Casimir inequalities for the spin-(3/2, ½) Heisenberg comb

Each cell n ∈ ℤ has spins aₙ and bₙ of lengths 3/2 and ½ (ħ = 1), and

H = Σₙ [−aₙ·aₙ₊₁ + aₙ·bₙ].

Bound the ground-state energy per cell, e, in exact rationals by adding angular momenta.

Bounds and percentage ranges are rounded outwards (lower ends down, upper ends up), but a fraction's decimal after ≈ is rounded to the nearest. The gap and percentages come from the printed bounds.

Averaged over n, let x = ⟨aₙ·aₙ₊₁⟩ and y = ⟨aₙ·bₙ⟩, so that e = −x + y. A block here is two groups of spins, with one coupling inside each and one between them. The pairs in a group of total length A add up to [A(A + 1) − Σs(s + 1)]/2, and groups of lengths A ≥ B have a scalar product in [−B(A + 1), AB]. A block's lowest level is a linear inequality on the means, and a linear program combines these.

Single bonds give x ≤ 9/4 and y ≥ −5/4, so e ≥ −9/4 − 5/4 = −7/2 = −3.5. Such blocks of three, four, five or six gain nothing in x and y alone.

All two-group blocks of up to six among seven consecutive spins (ordered a₁, b₁, a₂, …), with 10 unknowns, stay at −7/2.

From above, take products of blocks in which two groups at full length are coupled to their least total spin. The projection theorem gives the moments, and a bond between blocks has their product. Periods of 1, 2, 3 and 4 cells were searched.
- Single spins, repeated every cell: point a₁ up and b₁ down. Then x = 9/4 and y = −3/4, so e ≤ −3.
- Pairs: nothing lower was found.
- Up to five spins, repeated every three cells: couple a₂ + a₃ + a₄ (spin 9/2) with b₂ + b₃ (spin 1) to total spin 7/2, pointing up, so that, for example, ⟨a₂·b₂⟩ = −11/12, ⟨aᶻ₂⟩ = 77/54 and ⟨bᶻ₂⟩ = −7/18; point b₁ down. Then x = (5929/2916 + 2×9/4)/3 = 19051/8748 and y = (−77/108 − 2×11/12)/3 = −275/324, so e ≤ −6619/2187 ≈ −3.0265.

Numerically, locally translation-invariant density matrices on 8 spins certify e ≥ −3.252 (2 s for the best cluster tried), and a matrix-product state of bond dimension 32 certifies e ≤ −3.241 (0.6 s). The gap between the rational bounds −7/2 and −6619/2187 is 0.473, about 15% of |e| ≈ 3.241. By the numerical bounds, the rational lower bound's own error is 52 to 55% of that gap.

The matrix-product state has x = 2.149 and y = −1.093 (uncertified). Its excess over −7/2 is the sum of each inequality's slack times its multiplier:

inequality | slack | multiplier | product
x ≤ 9/4 | 0.101 | 1 | 0.101
y ≥ −5/4 | 0.157 | 1 | 0.157

These products, from the rounded means, add up to 0.258.